Inner projections for two electrons on a sphere around a magnetic monopole

Two electrons on a sphere that is pierced evenly by four flux quanta have H = ½(π₁² + π₂²) + V, with V = 8/r along the chord r, for unit radius. For a radius of 8 bohr the energy is E/64 hartree. The π are kinetic momenta, every Landau level is kept, and there is no Zeeman term. E is the lowest level with total angular momentum 0, whose states are spatially symmetric.

Bounds are rounded outwards (lower ones down, upper ones up). Gaps come from the printed numbers.

Write the state as f(r) times the free state in the lowest Landau level. On f, H = 2 + K + V, and means ⟨…⟩ have the weight r⁹ on [0, 2]. Here Krᵏ = ¼k(k + 10) rᵏ − k(k + 8) rᵏ⁻², so Kr = −9/r + (11/4)r and Kr² = −20 + 6r². Its levels are 0, 6, 14, … ⟨Krᵏ⟩ = 0 and ⟨r⟩ = 20/11 give ⟨r⁻¹⟩ = 5/9, ⟨r²⟩ = 10/3, ⟨r³⟩ = 80/13, ⟨r⁴⟩ = 80/7 and ⟨r⁵⟩ = 64/3.

Schwarz's inequality gives V ≥ |g⟩⟨g|/⟨g²/V⟩ for any g. Choosing g = (K − ε)f makes this weaker repulsion solvable: it lifts as many of K's levels above ε as the quadratic form G = ⟨fg⟩ + ⟨g²/V⟩ has negative directions. Try f = 1 + (8/9)r, with Kf = −8/r + (22/9)r and 1/V = r/8:
⟨f²⟩ = ⟨1 + (16/9)r + (64/81)r²⟩ = 1 + 320/99 + 640/243 = 18353/2673
⟨f Kf⟩ = ⟨−8/r − 64/9 + (22/9)r + (176/81)r²⟩ = −40/9 − 64/9 + 40/9 + 1760/243 = 32/243
⟨rf²⟩ = ⟨r + (16/9)r² + (64/81)r³⟩ = 20/11 + 160/27 + 5120/1053 = 146020/11583
⟨rf Kf⟩ = ⟨−8 − (64/9)r + (22/9)r² + (176/81)r³⟩ = −8 − 1280/99 + 220/27 + 14080/1053 = 6836/11583
⟨r(Kf)²⟩ = ⟨64/r − (352/9)r + (484/81)r³⟩ = 320/9 − 640/9 + 38720/1053 = 1280/1053.
So G ≈ 0.28363 − 7.0136ε + 1.5758ε², negative from 0.041 to 4.410. Hence E − 2 ≥ 4.410. This f has the exact cusp, so (K + V)f = 64/9 + (22/9)r, with mean 4.41170 and variance 0.00878. Temple's bound with the free level 6 is 4.406.

At ε = 4.41, one level must be lifted:
f = 1 + 0.95r + 0.1r²
g = −8.55/r − 6.41 − 1.577r + 0.159r²
⟨fg⟩ ≈ ⟨−8.55/r − 14.5325 − 8.5215r − 1.98015r² − 0.00665r³ + 0.0159r⁴⟩ ≈ −41.23585
⟨g²/V⟩ ≈ ⟨9.137813/r + 13.70138 + 8.50685r + 2.18728r² + 0.05606863r³ − 0.06268575r⁴ + 0.003160125r⁵⟩ ≈ 41.23192.
G ≈ −0.00393 < 0, so E − 2 ≥ 4.41. Bazley's projection on 1, 2, 4, 8 and 16 of K's eigenfunctions gives 4.400, 4.41000, 4.4104088, 4.410417573 and 4.410417657.

Building f from the first n of 1, r, r², …, with Rayleigh–Ritz in the same, encloses E − 2. Gaps are relative to V's shift of this level, about 4.41.
n | lower | upper | gap | time
2 | 4.410365 | 4.410451 | 0.0020% | 8 ms
3 | 4.410417616 | 4.410417673 | 1.3×10⁻⁶% | 8 ms
So, with Bazley's lower bound, 6.410417657 ≤ E ≤ 6.410417673.